The magnetization curve of the spin-(½, 3/2) Heisenberg asymmetric sawtooth chain

Each cell n ∈ ℤ has spins aₙ and bₙ of lengths ½ and 3/2 (ħ = 1), and

H = H₀ − h Sᶻ_total, with H₀ = Σₙ [aₙ·bₙ + 0.25 bₙ·aₙ₊₁ + 0.5 aₙ·aₙ₊₁].

Bound M, the ground state's Sᶻ per cell, for h ≥ 0.

Bounds on energies, M and h are rounded outwards (lower ones down, upper ones up). Widths come from the printed bounds.

Let e(h) be the ground-state energy per cell. At h = 1.75, the translates of

K = 0.6 a₁·b₁ + 0.4 a₂·b₂ + 0.15 b₁·a₂ + 0.1 b₂·a₃ + 0.35 a₁·a₂ + 0.15 a₂·a₃ − 0.9 aᶻ₁ − 0.75 aᶻ₂ − 0.1 aᶻ₃ − 1.15 bᶻ₁ − 0.6 bᶻ₂

add up to H. The lowest sectors of K begin at −2.441 for total Sᶻ = ½ (26 states), −3.065 for 3/2 (20), −3.0774 for 5/2 (12) and −2.997 for 7/2 (5). So e(1.75) ≥ −3.078.

Below, L ≤ e comes in the same way from clusters of up to seven spins, with the best added operator that cancels between translates. These are separate certificates, which are not printed, and L(1.75) = −3.05714 improves on the bound from K. A matrix-product state with ⟨H₀⟩ ≤ ε and magnetization m (both rounded safely) gives e ≤ U = ε − hm, rounded up. Reversing all spins shows that M ≥ 0 for h > 0. A ground state at h is a trial state at h′, so (h′ − h)M ≤ U(h) − L(h′), and the best h′ on each side gives the last column. A cluster certificate proves M = 2 for h > 3.050.

h | ε | m | U | L | proved M
0 | −1.30712 | 1 | −1.30712 | −1.30714 | within ±1.01
0.25 | −1.30712 | 1 | −1.55712 | −1.55714 | 0.99992 to 1.00002
0.5 | −1.30712 | 1 | −1.80712 | −1.80714 | 0.99996 to 1.00002
0.75 | −1.30712 | 1 | −2.05712 | −2.05714 | 0.99997 to 1.00002
1 | −1.30712 | 1 | −2.30712 | −2.30714 | 0.99998 to 1.00003
1.25 | −1.30712 | 1 | −2.55712 | −2.55714 | 0.99998 to 1.00004
1.5 | −1.30712 | 1 | −2.80712 | −2.80714 | 0.99998 to 1.00008
1.75 | −1.30712 | 1 | −3.05712 | −3.05714 | 0.99 to 1.29
2 | −0.6164 | 1.3773 | −3.371 | −3.3794 | 1.25 to 1.51
2.25 | −0.3824 | 1.4879 | −3.7301 | −3.748 | 1.40 to 1.58
2.5 | −0.229 | 1.552 | −4.109 | −4.124 | 1.45 to 1.65
2.75 | 0.0421 | 1.655 | −4.5091 | −4.52 | 1.54 to 1.77
3 | 0.5886 | 1.8437 | −4.9425 | −4.95 | 1.69 to 1.98
3.25 | 1.0625 | 2 | −5.4375 | −5.4375 | 2

The trial energy −1.30712 − h exceeds L(0) by at most 0.00002 and L(1.75) by at most 0.00002, so 1 − 0.00002/h ≤ M ≤ 1 + 0.00002/(1.75 − h) in between. For 0.4375 ≤ h ≤ 1.3125, this keeps M within 0.99995 to 1.00005, where 1 is 1/2 of saturation. The trial state at h = 0 has, averaged over n, ⟨aᶻₙ⟩ = −0.268, ⟨bᶻₙ⟩ = 1.268, ⟨aₙ·bₙ⟩ = −1.239, ⟨bₙ·aₙ₊₁⟩ = −0.422 and ⟨aₙ·aₙ₊₁⟩ = 0.075.

At h = 1, the rows 0 and 1.75 give (−1.30714 + 2.30712)/1 ≤ M ≤ (−2.30712 + 3.05714)/0.75. That interval depends on the cluster (a run of sites in the order a₁, b₁, a₂, …) as follows. The row a₁…a₃ beats the −3.078 of K on the same cluster, because K has only simple weights and no other added operator.

best of up to three clusters of each length, by the sum of both L | L(0) | L(1.75) | M(1) | width, as a part of saturation | time
a₁b₁a₂ | −1.438 | −3.117 | 0.86 to 1.08 | 11% | 0.07 s
a₁…b₂ | −1.318 | −3.088 | 0.989 to 1.042 | 2.7% | 0.2 s
a₁…a₃ | −1.3082 | −3.05752 | 0.9989 to 1.0006 | 0.085% | 0.3 s
a₁…b₃ | −1.30726 | −3.05726 | 0.99986 to 1.00019 | 0.017% | 1 s
first table (up to 7 spins) | −1.30714 | −3.05714 | 0.99998 to 1.00003 | 0.0025% | 7 s

The rounded table can't prove an exactly flat plateau, but it limits how wide one can be. A state of magnetization M has ⟨H₀⟩ ≥ L + hM for every row of the first table. To be a ground state it must lie at or below every trial energy, which is possible only between the fields listed here for chosen values of M.

M | ⟨H₀⟩ ≥ | lowest h | highest h
0 | −1.30714 | 0 | (−1.30712 + 1.30714)/1 ≤ 0.01
1 | −1.30714 | 0 | (−0.6164 + 1.30714)/(1.3773 − 1) ≤ 1.84